Raising a lower bound with many small moment matrices: one C–H σ bond and one C–N π bond of formaldoxime with its C–H5 bond stretched to 2.60 Å

Formaldoxime (CH₃NO, SMILES C=NO), with its C–H5 bond stretched from 1.08 to 2.60 Å. Bond lengths in Å: C–N 1.26. We keep 4 electrons in 4 localized RHF/cc-pVDZ orbitals, and freeze the other 20. Filled in the mean field: 1 = π(C–N), 2 = σ(C–H5). Empty: 3 = σ*(C–H5), 4 = π*(C–N).

Let a_p and b_p remove an up and a down electron from orbital p, and E_pq = a_p†a_q + b_p†b_q. Then H = Σ h_pq E_pq + ½ Σ (pq|rs) (E_pq E_rs − δ_qr E_ps) is defined by these rounded integrals, with h_pq = h_qp and (pq|rs) = (qp|rs) = (rs|pq). Any others are set to zero. That can drop small repulsion integrals, apart from their mean field, which we add to h. With that and the rounding, this H is only a model of the active space. Energies are in millihartree.
h11 = −1566, h22 = −1312, h33 = −1258, h44 = −1235, h14 = −52, h23 = −213
(11|11) = 518, (11|22) = 281, (11|33) = 324, (11|44) = 511, (22|22) = 395, (22|33) = 412, (22|44) = 295, (33|33) = 457, (33|44) = 343, (44|44) = 532
(12|12) = 8, (13|13) = 10, (14|14) = 155, (23|23) = 169, (24|24) = 11, (34|34) = 15
(11|14) = −44, (11|23) = 112, (22|14) = 52, (22|23) = −4, (33|14) = 58, (33|23) = 15, (44|14) = −25, (44|23) = 124
(12|13) = 8, (12|24) = 8, (12|34) = 9, (13|24) = 8, (13|34) = 9, (14|23) = 39, (24|34) = 12

E₀ is the lowest energy of this finite-basis H for 4 electrons with total spin 0. ⟨H⟩ is linear in the moments γ_pq = ⟨E_pq⟩ and Γ(pq|rs) = ⟨E_pq E_rs⟩ − δ_qr γ_ps, the spin-free one- and two-electron reduced density matrices (RDMs). As H is real, we can take the state to be real, with γ_pq = γ_qp and Γ(pq|rs) = Γ(rs|pq) = Γ(qp|sr). Minimizing ⟨H⟩ over all values of the moments that meet a chosen set of necessary conditions is a semidefinite program, and gives a lower bound (the variational 2-RDM method, or bootstrap).

Our operators are the excitations E_pq, the triplet excitations M_pq = √6 b_p†a_q, the singlet pairs S_pq = b_q a_p + b_p a_q, the triplet pairs T_pq = √6 a_q a_p, the hole pairs S† and T†, and c_p = √2 a_p and c†. The square roots only clear fractions. Averaging a state over all directions of its spin leaves γ and Γ unchanged, so we always do so, for trial states too. Then γ and Γ determine the averages of our operators' products. Normal ordering gives
⟨E_pq†E_rs⟩ = δ_pr γ_qs + Γ(qp|rs)
⟨M_pq†M_rs⟩ = 3δ_pr γ_qs − Γ(qp|rs) − 2Γ(qs|rp)
⟨S_pq†S_rs⟩ = Γ(pr|qs) + Γ(ps|qr)
⟨T_pq†T_rs⟩ = Γ(pr|qs) − Γ(ps|qr)
For holes, add 2δ_pq w_rs + 2δ_rs w_pq − δ_ps w_rq − δ_rq w_ps to each Γ(pq|rs), where w = δ − γ.

The N-representability conditions that we impose are:
- Sum rules, two for the number of electrons and one for the total spin: R = Σ γ_pp − 4, R_pq = Σ_r Γ(pq|rr) − 3γ_pq and V_pq = Σ_r Γ(pr|rq) are zero.
- Box bounds: 0 ≤ γ_pp ≤ 2, 0 ≤ Γ(pp|qq) ≤ 4, and any other γ is within ±1 and Γ within ±2.
- ⟨A†A⟩ ≥ 0 for each single operator A above.
- The square O†O has ⟨O†O⟩ ≥ 0 for every real combination O of the operators in a chosen basis, so that their moment matrix ⟨A†B⟩ is positive semidefinite. It has a block for each type of operator, and the constant 1 counts as type E. Complete blocks give the P (S, T), Q (S†, T†) and G (E, M) conditions.

This H is small enough to diagonalize, so we do that first. To make a trial state, we take the main kets of the exact lowest state, and optimize and round their amplitudes. This trial state, which we don't normalize, gives an upper bound. In its kets, pq creates the singlet pair a_p†b_q† + a_q†b_p†, and pp creates a_p†b_p†.
ψ = 50|11 22⟩ − 20|11 33⟩ − 10|22 44⟩ + 4|33 44⟩ + 2|12 34⟩ + |11 23⟩
Its energy is U ≈ −3839.306, and its correlation energy, counted from its first ket, is 104. The orbitals hold 1.92, 1.72, 0.28 and 0.08 electrons. By the gap we mean U minus the lower bound, and by a gain or loss a rise or fall of the lower bound. We also solve with complete blocks beforehand, and use that bound and E₀ to judge our progress and decide when to stop.

We start with these operators in the basis:
Complete blocks: S, S†, T, T†
The bound is then −3909.1.

Small matrices are cheaper than large ones, so instead of enlarging that basis we now choose small sets of operators of one type, and require each set's own moment matrix to be positive semidefinite. Sets may overlap. A step can start a new set, extend one, or merge two, and its cost is the number of new entries below the diagonal. At each step we look for moves that would rule out the current minimizer, and shortlist them by cheap estimates that use ψ. We try each candidate by solving again, and keep the one that gains most for its cost. Those that we show or work through are picked afterwards: the best of each sort of move, and a random sample of the others. Choices are made before rounding, and ties or very near ties are broken arbitrarily. Gains, losses and computed bounds follow from the rounded gaps, so a very small gain or loss shows as zero. Moments, matrix entries, weights and other diagnostics are each rounded from unrounded values, so they can disagree in the last digits, or show as zero when small. Numbers are computed in floating point unless they are called proved. Proved bounds are rounded outwards, and the windows between them come from the printed numbers, as do percentages. By the minimizer we mean the optimal moments, taken near their analytic centre if they aren't unique.

The dual solution is a certificate: it writes ⟨H⟩ as the bound plus nonnegative terms, such as weighted squares. A term's slack is its value in ψ, so the slacks add up to the gap and show where the bound, or ψ, falls short. In a tight certificate, an operator's square can therefore have a large weight only if the operator nearly annihilates ψ. A certificate's split into squares isn't unique, so squares that we quote in different places can come from different splits.

Step 1. The gap is 69.8. We try 19 candidates, and show 6.
Slack in each block or other part of the certificate, leaving out any that rounds to zero: S 14, S† 10, T 23, T† 23.
Terms with most slack, taking at most one from each block: the square of T34 − 0.35 T12 + 0.1 T24 − 0.06 T13 with weight 22 has 14; the square of T12† − 0.35 T34† − 0.1 T13† + 0.06 T24† with weight 22 has 14.
candidate | a violated O | ⟨O†O⟩ | in ψ | cost | gain
start {E14, E23, E32} | E14 + 0.7 E32 + 0.6 E23 | −1.2 | 0.39 | 3 | 45.5
start {E14, E32, E41} | E14 + 0.5 E32 + 0.3 E41 | −0.77 | 0.39 | 3 | 39.4
start {M23, M33} | M33 − 0.06 M23 | −0.0025 | 0.016 | 1 | 0.0
start {M32, M33} | M33 − 0.02 M32 | −0.0024 | 0.016 | 1 | 0.0
start {M33, M44} | M44 − 0.9 M33 | −0.0094 | 0.059 | 1 | 0.0
start {M41, M44} | M44 − 0.02 M41 | −0.0025 | 0.018 | 1 | 0.0
We start {E14, E23, E32}.

Step 2. The gap is 24.26. We try 18 candidates, and show 5.
Slack by part: single operators 0.9, E 10.1, S 5.4, S† 3.5, T 2.2, T† 2.2.
Terms with most slack: the square of E14 + 0.65 E23 + 0.53 E32 with weight 56 has 10; the square of S44 − 0.68 S14 + 0.3 S11 + 0.07 S33 + … with weight 67 has 2.6.
candidate | a violated O | ⟨O†O⟩ | in ψ | cost | gain
add E33 to {E14, E23, E32} | E14 + 0.3 E32 + 0.3 E33 | −0.042 | 0.24 | 3 | 1.84
add E41 to {E14, E23, E32} | E14 + 0.2 E32 + 0.2 E41 | −0.10 | 0.046 | 3 | 15.06
start {E12, E13} | E13 + 0.5 E12 | −0.049 | 0.032 | 1 | 1.35
start {E14, E32, E41} | E14 + 0.2 E32 + 0.2 E41 | −0.10 | 0.046 | 3 | 11.59
start {M22, M44} | M22 − M44 | −0.26 | 0.034 | 1 | 2.77
We add E41 to {E14, E23, E32}.

Step 3. The gap is 9.20. We try 18 candidates, and show 6.
Terms with most slack: the square of S34 + 0.82 S24 + 0.31 S13 + 0.2 S12 with weight 24 has 2.0; the square of S13† + 0.88 S12† + 0.28 S24† + 0.25 S34† with weight 13 has 1.5.
The minimizer has Γ(33|44) = 0.140 (0.03 in ψ), γ33 = 0.294, γ44 = 0.107, Γ(33|33) = 0.287, Γ(34|43) = −0.045 and Γ(44|44) = 0.098. For O = M33 + 0.9 M44,
⟨O†O⟩ = [3γ33 − 3Γ(33|33)] + 0.81[3γ44 − 3Γ(44|44)] − 1.8[Γ(33|44) + 2Γ(34|43)] = 0.021 + 0.022 − 0.090 = −0.047, against 0.0021 in ψ.
candidate | a violated O | ⟨O†O⟩ | in ψ | cost | gain
add E22 to {E14, E23, E32, E41} | E14 + 0.2 E41 − 0.1 E22 | −0.017 | 0.037 | 4 | 1.63
add E44 to {E14, E23, E32, E41} | E23 + 0.4 E32 + 0.4 E44 | −0.033 | 0.030 | 4 | 1.12
start {E14, E33, E41} | E14 + 0.4 E33 + 0.3 E41 | −0.078 | 0.11 | 3 | 0.84
start {E21, E24} | E24 + 0.6 E21 | −0.063 | 0.11 | 1 | 0.44
start {M14, M33, M41} | M14 + M33 − 0.2 M41 | −0.19 | 0.033 | 3 | 0.63
start {M33, M44} | M33 + 0.9 M44 | −0.047 | 0.0021 | 1 | 0.15
We start {E21, E24}.

Step 4. The gap is 8.76. We try 18 candidates, and show 8.
candidate | a violated O | ⟨O†O⟩ | in ψ | cost | gain
add E22 to {E14, E23, E32, E41} | E14 + 0.2 E41 − 0.1 E22 + 0.1 E32 | −0.020 | 0.041 | 4 | 1.20
add E31 to {E21, E24} | E24 + 0.4 E21 + 0.2 E31 | −0.040 | 0.093 | 2 | 0.51
start {E12, E13, E42} | E13 + 0.8 E12 + 0.2 E42 | −0.087 | 0.10 | 3 | 0.81
start {E24, E34} | E24 − 0.8 E34 | −0.011 | 0.062 | 1 | 0.03
start {M11, M33} | M11 − M33 | −0.048 | 0.034 | 1 | 0.09
start {M14, M32, M41} | M14 − 0.2 M41 − 0.1 M32 | −0.044 | 0.022 | 3 | 0.42
start {M22, M44} | M22 − 0.9 M44 | −0.038 | 0.031 | 1 | 0.07
start {M33, M44} | M33 + 0.9 M44 | −0.063 | 0.0021 | 1 | 0.19
We add E22 to {E14, E23, E32, E41}.

Step 5. The gap is 7.56. We try 18 candidates, and show 5.
Slack by part: single operators 0.5, E 1.3, S 2.7, S† 1.7, T 0.7, T† 0.7.
candidate | a violated O | ⟨O†O⟩ | in ψ | cost | gain
add E34 to {E21, E24} | E24 − 0.7 E34 | −0.040 | 0.051 | 2 | 0.44
start {E12, E13} | E13 + 0.7 E12 | −0.041 | 0.051 | 1 | 0.41
start {E23, E32, E44} | E23 + 0.4 E32 + 0.4 E44 | −0.040 | 0.030 | 3 | 0.63
start {M14, M32, M41} | M14 − 0.2 M41 − 0.1 M32 | −0.043 | 0.022 | 3 | 0.34
start {M33, M44} | M33 + M44 | −0.11 | 0.002 | 1 | 0.27
We start {E12, E13}.

Step 6. The gap is 7.15. We try 18 candidates, and show 9.
candidate | a violated O | ⟨O†O⟩ | in ψ | cost | gain
merge {E21, E24} and {E12, E13} | E13 + 0.8 E12 − 0.2 E24 − 0.1 E21 | −0.0014 | 0.065 | 4 | 0.01
add E31 to {E21, E24} | E24 + 0.3 E21 + 0.2 E31 | −0.018 | 0.074 | 2 | 0.02
add E34 to {E21, E24} | E34 + 0.6 E21 | −0.031 | 0.081 | 2 | 0.04
add E33 to {E14, E22, E23, E32, E41} | E14 + 0.2 E33 + 0.2 E41 + 0.1 E32 | −0.015 | 0.029 | 5 | 0.17
add E42 to {E12, E13} | E13 + 0.7 E12 + 0.2 E42 | −0.046 | 0.089 | 2 | 0.40
start {E23, E32, E44} | E23 + 0.4 E32 + 0.3 E44 | −0.016 | 0.019 | 3 | 0.22
start {M14, M22, M41} | M22 − 0.9 M14 + 0.2 M41 | −0.069 | 0.033 | 3 | 0.03
start {M14, M32, M41} | M14 − 0.2 M41 − 0.1 M32 | −0.040 | 0.022 | 3 | 0.23
start {M33, M44} | M33 + M44 | −0.065 | 0.0020 | 1 | 0.10
We add E42 to {E12, E13}.

Step 7. The gap is 6.75. We try 16 candidates, and show 6.
Terms with most slack: the square of S34 + 0.9 S24 + 0.34 S13 + 0.22 S12 with weight 22 has 2.2; the square of E14 + 0.23 E41 + 0.2 E23 + 0.17 E32 + … with weight 177 has 1.1; the square of E13 + 0.84 E12 + 0.14 E42 with weight 10 has 0.8.
The minimizer has Γ(12|34) = −0.176 (−0.08 in ψ; coefficient 18 in ⟨H⟩, counting every term with this moment), Γ(34|43) = −0.05 (−0.01 in ψ; coefficient 15 in ⟨H⟩), γ11 = 1.90, γ44 = 0.10 and Γ(12|21) = −1.66. For O = E34 + 0.6 E21,
⟨O†O⟩ = [γ44 + Γ(34|43)] + 0.36[γ11 + Γ(12|21)] + 1.2Γ(12|34) = 0.050 + 0.086 − 0.211 = −0.075, against 0.081 in ψ.
candidate | a violated O | ⟨O†O⟩ | in ψ | cost | gain
merge {E21, E24} and {E12, E13, E42} | E13 + 0.9 E12 + 0.14 E42 − 0.06 E21 | −0.00086 | 0.089 | 6 | 0.01
add E34 to {E21, E24} | E34 + 0.6 E21 | −0.075 | 0.081 | 2 | 0.33
add the constant to {E14, E22, E23, E32, E41} | E14 + 0.2 E41 − 0.1 E22 + 0.08 E32 + 0.2 | −0.0055 | 0.0090 | 5 | 0.09
add E11 to {E14, E22, E23, E32, E41} | E14 − 0.2 E23 + 0.2 E41 + 0.1 E11 − 0.1 E22 | −0.0075 | 0.011 | 5 | 0.16
add E31 to {E12, E13, E42} | E13 + 0.8 E12 + 0.14 E42 + 0.02 E31 | −0.00049 | 0.076 | 3 | 0.00
start {E12, E43} | E12 + 0.6 E43 | −0.077 | 0.081 | 1 | 0.33
We start {E12, E43}.

Step 8. The gap is 6.42. We try 18 candidates, and show 7.
candidate | a violated O | ⟨O†O⟩ | in ψ | cost | gain
merge {E21, E24} and {E12, E13, E42} | E13 + 0.4 E12 + 0.16 E42 + 0.1 E24 | −0.00064 | 0.045 | 6 | 0.01
merge {E12, E13, E42} and {E12, E43} | E12 + 0.8 E13 + 0.4 E43 + 0.1 E42 | −0.016 | 0.072 | 2 | 0.02
add E11 to {E14, E22, E23, E32, E41} | E14 − 0.2 E23 + 0.2 E41 + 0.1 E11 − 0.1 E22 | −0.0063 | 0.011 | 5 | 0.09
add E44 to {E14, E22, E23, E32, E41} | E23 + 0.4 E32 − 0.3 E14 + 0.2 E44 | −0.0045 | 0.011 | 5 | 0.10
start {M11, M22} | M11 + M22 | −0.077 | 0.0020 | 1 | 0.67
start {M22, M44} | M22 − M44 | −0.045 | 0.034 | 1 | 0.22
start {M33, M44} | M33 + M44 | −0.077 | 0.0020 | 1 | 0.67
We start {M33, M44}.

Step 9. The gap is 5.75. We try 18 candidates, and show 9.
candidate | a violated O | ⟨O†O⟩ | in ψ | cost | gain
merge {E12, E13, E42} and {E12, E43} | E12 + 0.3 E13 + 0.3 E43 | −0.0080 | 0.055 | 2 | 0.08
add E11 to {E14, E22, E23, E32, E41} | E14 − 0.2 E23 + 0.2 E41 − 0.16 E22 + 0.15 E11 | −0.011 | 0.020 | 5 | 0.21
add E33 to {E14, E22, E23, E32, E41} | E14 + 0.2 E41 + 0.1 E33 + 0.07 E32 | −0.0073 | 0.0077 | 5 | 0.09
add E44 to {E14, E22, E23, E32, E41} | E23 + 0.4 E32 + 0.3 E44 | −0.014 | 0.019 | 5 | 0.34
add E21 to {E12, E13, E42} | E12 + 0.9 E13 + 0.13 E42 − 0.07 E21 | −0.0011 | 0.10 | 3 | 0.01
add E43 to {E12, E13, E42} | E12 + 0.3 E13 + 0.3 E43 | −0.0080 | 0.055 | 3 | 0.08
add E21 to {E12, E43} | E12 + 0.4 E43 − 0.07 E21 | −0.0010 | 0.059 | 2 | 0.02
start {M14, M23, M32} | M23 + 0.5 M14 − 0.5 M32 | −0.055 | 0.13 | 3 | 0.06
start {M14, M32, M41} | M14 − 0.2 M41 − 0.1 M32 | −0.039 | 0.022 | 3 | 0.28
We start {M14, M32, M41}.

Step 10. The gap is 5.47. We try 18 candidates, and show 6.
Slack by part: single operators 0.3, E 2.7, M 0.2, S 1.3, S† 0.6, T 0.2, T† 0.2.
The minimizer has Γ(23|44) = −0.062 (0.00 in ψ; coefficient 248 in ⟨H⟩), γ22 = 1.71, γ33 = 0.288, γ44 = 0.10, Γ(23|23) = −0.691, Γ(23|32) = 0.001 and Γ(44|44) = 0.09. For O = E23 + 0.4 E32 + 0.4 E44,
⟨O†O⟩ = [γ33 + Γ(23|32)] + 0.16[γ22 + Γ(23|32)] + 0.16[γ44 + Γ(44|44)] + 0.8Γ(23|23) + 1.12Γ(23|44) = 0.289 + 0.274 + 0.030 − 0.553 − 0.069 = −0.029, against 0.030 in ψ.
candidate | a violated O | ⟨O†O⟩ | in ψ | cost | gain
merge {E12, E13, E42} and {E12, E43} | E12 + 0.4 E13 + 0.4 E43 | −0.0082 | 0.059 | 2 | 0.04
add E44 to {E14, E22, E23, E32, E41} | E23 + 0.4 E32 + 0.4 E44 | −0.029 | 0.030 | 5 | 0.56
add M14 to {M33, M44} | M33 + 0.9 M44 + 0.1 M14 | −0.0045 | 0.0053 | 2 | 0.01
add M11 to {M14, M32, M41} | M14 − 0.21 M41 + 0.2 M11 − 0.08 M32 | −0.0013 | 0.012 | 3 | 0.02
add M33 to {M14, M32, M41} | M14 + 0.7 M33 − 0.2 M41 − 0.1 M32 | −0.026 | 0.021 | 3 | 0.02
start {E23, E32, E44} | E23 + 0.4 E32 + 0.4 E44 | −0.029 | 0.030 | 3 | 0.24
We add E44 to {E14, E22, E23, E32, E41}.

Step 11. The gap is 4.91. We try 18 candidates, and show 8.
Terms with most slack: the square of E12 + 0.51 E43 with weight 18 has 1.2; the square of E14 + 0.34 E23 + 0.23 E41 + 0.22 E32 + … with weight 125 has 0.9.
The minimizer has Γ(14|33) = −0.109 (0.00 in ψ; coefficient 116 in ⟨H⟩), γ11 = 1.91, γ33 = 0.29, γ44 = 0.094, Γ(14|14) = −0.397, Γ(14|41) = 0.000 and Γ(33|33) = 0.28. For O = E14 + 0.2 E33 + 0.2 E41,
⟨O†O⟩ = [γ44 + Γ(14|41)] + 0.04[γ33 + Γ(33|33)] + 0.04[γ11 + Γ(14|41)] + 0.48Γ(14|33) + 0.4Γ(14|14) = 0.0940 + 0.0228 + 0.0764 − 0.0523 − 0.1588 = −0.0179, against 0.024 in ψ.
candidate | a violated O | ⟨O†O⟩ | in ψ | cost | gain
merge {E12, E13, E42} and {E12, E43} | E13 − 0.9 E12 − 0.8 E43 | −0.060 | 0.14 | 2 | 0.11
add E34 to {E21, E24} | E24 + 0.9 E34 + 0.8 E21 | −0.060 | 0.14 | 2 | 0.11
add the constant to {E14, E22, E23, E32, E41, E44} | E14 − 0.2 E22 + 0.2 E41 + 0.4 | −0.017 | 0.024 | 6 | 0.32
add M14 to {M33, M44} | M33 + 0.8 M44 + 0.3 M14 | −0.031 | 0.026 | 2 | 0.11
add M41 to {M33, M44} | M33 + M44 + 0.03 M41 | −0.0052 | 0.0071 | 2 | 0.06
add M22 to {M14, M32, M41} | M14 − M22 − 0.2 M41 | −0.064 | 0.033 | 3 | 0.14
add M33 to {M14, M32, M41} | M14 + 0.8 M33 − 0.2 M41 − 0.1 M32 | −0.10 | 0.023 | 3 | 0.14
start {E14, E33, E41} | E14 + 0.2 E33 + 0.2 E41 | −0.018 | 0.024 | 3 | 0.07
We add M14 to {M33, M44}.

Steps 12 to 16, showing only what we keep:
step | gap | choice | cost | gain
12 | 4.80 | add M23 to {M14, M32, M41} | 3 | 0.14
13 | 4.66 | add E11 to {E14, E22, E23, E32, E41, E44} | 6 | 0.18
14 | 4.48 | add the constant to {E11, E14, E22, E23, E32, E41, E44} | 7 | 1.16
15 | 3.32 | add E21 to {E12, E43} | 2 | 0.20
16 | 3.12 | add E34 to {E12, E21, E43} | 3 | 0.48

We stop here, because the gap meets our target of 3.12. We did try 18 more candidates, which would have gained up to 0.057, but we leave them out. We end with 6 sets and 47 entries, for which the bound is −3841.947 and the gap is 2.641:
set | loss if removed
E21, E24 | 0.000
E12, E13, E42 | 0.000
1, E11, E14, E22, E23, E32, E41, E44 | 67.2
E12, E21, E34, E43 | 1.19
M14, M33, M44 | 0.43
M14, M23, M32, M41 | 1.84
Merging all the sets of each type would take 120 entries and leave a gap of 2.583.

Completing every block, which gives all of P, Q and G, would leave a gap of 2.582. Adding the T1 and T2 conditions as well, ⟨O†O + OO†⟩ ≥ 0 for every cubic O, would leave 0.207.

For a proof in whole numbers, we take the conditions that we chose, and leave out operators or split blocks wherever that loses little. We then search for whole numbers near their sum-of-squares certificate for 20⟨H⟩, by lattice reduction and simulated annealing, having found nothing good enough for 10⟨H⟩. Each Gram matrix Z below is given by its lower triangle. It is positive semidefinite, since in Gaussian elimination every pivot is positive, and so Σ Z_AB ⟨A†B⟩ ≥ 0.

1: 12055
E14: 3774 3553
E44: −6154 −1788 3153
E11: −6024 −1850 3078 3012
E23: −3401 609 1852 1741 2509
E32: −1209 434 672 623 1066 462
E41: 643 771 −294 −312 236 137 172
E22: 44 −79 −29 −25 −102 −46 −21 6
Pivots: 12055, 2371, 3.3, 1.1, 126, 0.05, 0.19, 0.01

E12: 150
E34: −109 86
E43: 77 −56 40
E21: −56 43 −29 22
Pivots: 150, 6.8, 0.47, 0.19

M44: 201
M33: 175 156
Pivots: 201, 3.6

M14: 1114
M23: −41 330
M32: −43 −132 56
M41: −227 −7 15 47
Pivots: 1114, 328, 0.02, 0.02

S14: 625
S23: 215 332
S33: 66 138 157
S44: 158 107 97 140
S22: 25 52 66 42 28
S11: 33 22 23 31 10 7
Pivots: 625, 258, 99, 57, 0.04, 0.07

S34: 459
S24: 84 22
S12: 60 11 8
S13: 31 8 4 3
Pivots: 459, 6.6, 0.16, 0.07

S14†: 406
S23†: 24 350
S22†: 55 −32 118
S11†: −31 58 58 82
S33†: 24 −2 48 27 20
S44†: −6 13 13 18 6 4
Pivots: 406, 349, 107, 26, 0.07, 0.02

T23†: 500
T14†: 79 277
Pivots: 500, 265

Sum rules: −14430 R + 2208 R11 + 2258 R14 + 3454 R22 − 256 R23 + 4269 R33 + 2482 R44 − 218 V11 + 298 V14 + 198 V22 + 312 V23 + 415 V33
Subtract the averages of all these from 20⟨H⟩. For example, these coefficients of 20⟨H⟩ split as follows:
γ23: −8520 = −9424 (E) + 136 (S†) + 768 (sum rules)
Γ(11|23): 4480 = 4728 (E) + 8 (S) − 256 (sum rules)
Γ(12|21): 160 = 172 (E) + 8 (S) − 20 (sum rules)
Γ(12|34): 360 = 240 (E) + 104 (M) + 16 (S)
Γ(13|24): 320 = 200 (M) + 120 (S)
Γ(13|31): 200 = 3 (S) + 197 (sum rules)
Γ(14|14): 3100 = 1542 (E) + 1362 (M) + 124 (S) + 72 (S†)
Γ(14|23): 1560 = 1340 (E) + 100 (M) + 120 (S)
Γ(14|32): 1560 = 1492 (E) + 52 (M) + 16 (S)
Γ(23|23): 3380 = 2132 (E) + 792 (M) + 264 (S) + 192 (S†)
The remainder is −76845 + 388Γ(11|44) + 107Γ(22|33), which by the box bounds is at least −76845.
So E₀ ≥ −76845/20. The computed bound was −3841.947, so this shorter proof gives up 0.303.

With the trial state, we have proved −3842.250 ≤ E₀ ≤ −3839.305, a window of 2.945, or 2.8% of ψ's correlation energy. Our earlier diagonalization gave E₀ ≈ −3839.454, so the lower bound is off by 2.796 and the upper by 0.149.